Completing the square for Li₂H₃⁸⁺ as a piece of the body-centred cubic lattice

Nuclei 1–5, of charges 3, 1, 1, 1, 3, are fixed at (0,1,0), (1,0,1), (2,1,0), (3,2,1) and (4,1,0), in units of 0.6/√3. An electron in ℝ³, at distances r₁, …, r₅ from them, has H = −½Δ − 3/r₁ − 1/r₂ − 1/r₃ − 1/r₄ − 3/r₅ in atomic units. We bound its ground energy E from below by an inequality that holds point by point.

Bounds are rounded outwards (lower ones down, upper ones up). Gaps, and the percentages of them closed, come from the printed numbers.

For any real vector field F, ‖∇ψ + Fψ‖² ≥ 0 shows that E is at least the infimum of W = V + ½div F − ½|F|², V being H's potential. With unit vectors uᵢ pointing away from the nuclei, div uᵢ = 2/rᵢ. So F = 3u₁ + u₂ + u₃ + u₄ + 3u₅ cancels V exactly, but reaches |F| = 9 far away and proves only E ≥ −40.5.

The point group C₂ makes the sites within {1,5} and {2,4} equivalent. The distances are
site | to 1 | to 2 | to 3 | to 4 | to 5
1 | 0 | 0.6 | 0.693 | 1.15 | 1.39
2 | 0.6 | 0 | 0.6 | 0.980 | 1.15
3 | 0.693 | 0.6 | 0 | 0.6 | 0.693

Keep those cusps but let F = Σ fᵢuᵢ weaken with tᵢ = rᵢ/(rᵢ + 0.6). Then V + ½div F = Σ [(fᵢ − Zᵢ)/rᵢ + ½uᵢ·∇fᵢ], Zᵢ being the charges. Tuning the coefficients, and then searching among round ones nearby, gives
f₁ = 3 − 1.9t₁ − 2.5t₁² + 2.4t₁t₂ + 0.1t₁t₃ + 1.2t₁t₄ + 1.5t₁t₅,
f₂ = 1 − 1.1t₂ − 1.7t₂² + 0.7t₂t₁ + 0.4t₂t₃ + 0.2t₂t₄ + 0.4t₂t₅,
f₃ = 1 − 5.7t₃ − 4.5t₃² + 2.7t₃(t₁+t₅) + 0.6t₃(t₂+t₄),
and the others by symmetry. Far away every t is 1, so Σ fᵢ = 2×3.8 + 2×(−0.1) + (−2.6) = 4.8 and W = −11.52. At some nearer points, in floating point, with W from the two rounded columns before it:
point | all tᵢ | all fᵢ | V + ½div F | ½F² | W
centroid | 0.54 0.47 0.19 0.47 0.54 | 2.61 0.47 0.43 0.47 2.61 | −11.257 | 0.587 | −11.844
midway 1–2 | 0.33 0.33 0.49 0.63 0.67 | 2.96 0.72 −1.25 0.18 2.25 | −9.388 | 1.596 | −10.984
midway 2–3 | 0.49 0.33 0.33 0.56 0.60 | 2.65 0.72 −0.24 0.31 2.46 | −10.967 | 0.709 | −11.676
midway 1–3 | 0.37 0.45 0.37 0.59 0.63 | 2.98 0.51 −0.47 0.26 2.40 | −10.461 | 0.504 | −10.965
midway 2–4 | 0.56 0.45 0.37 0.45 0.56 | 2.54 0.55 −0.38 0.55 2.54 | −10.222 | 1.801 | −12.023
At a nucleus W stays finite, but can depend on the direction of approach: −10.32 ± 1.63 at 1, −11.20 ± 0.59 at 2 and −10.90 ± 0.23 at 3. The lowest value that a search finds is −12.065, at the distances 1.4, 1.3, 0.77, 0.70, 0.37 from the nuclei. Points prove nothing between them, so interval arithmetic covers space, up to symmetry, with about 200000 boxes, and proves W ≥ −12.07 in all of them and beyond. Hence E ≥ −12.07.

W is concave in the coefficients, so tuning them is a convex problem. The proved floors below come from unrounded coefficients, tuned with a penalty on their size and a margin far away to spare boxes; the last column is the optimum without those, on sample points and uncertified. If ten million boxes give no proof, the penalty is raised, and the table counts only the last try. Gaps are measured from the top of −11.667 ≤ E ≤ −11.624, which 11 Sturmian shells give in 1.2 s.
terms in fᵢ | coefficients | E ≥ | gap/(−E) | boxes | time | optimum
tᵢ | 3 | −16.6 | 43% | 10000 | 0.4 s | −16.5
up to tᵢ² | 6 | −13.7 | 18% | 30000 | 0.3 s | −13.6
up to tᵢ⁴ | 12 | −13.1 | 13% | 300000 | 0.6 s | −13.0
up to tᵢ², tᵢtⱼ | 16 | −11.97 | 3.0% | 1000000 | 4.8 s | −11.95
up to tᵢ³, tᵢtⱼ | 19 | −11.82 | 1.7% | 10000000 | 29 s | −11.81
up to tᵢ⁴, tᵢtⱼ, tᵢ²tⱼ, tᵢtⱼ² | 42 | −11.82 | 1.7% | 2000000 | 8.0 s | −11.71
Row 6's own tuning proved only −11.83, so it shows the floor of an earlier field in its family.

From the optimum −13.6, two more powers of tᵢ close 30% of the gap, and the products tᵢtⱼ instead close 84%. Leaving out one product and its symmetric partners lowers the optimum −11.95 to −12.09 for t₁t₂ (0.6 apart) and −12.05 for t₁t₃ (0.693 apart), but widens the fourth row's optimal gap by under a fifth for t₁t₄ (1.15 apart), t₁t₅ (1.39 apart), t₂t₃ (0.6 apart) or t₂t₄ (0.980 apart).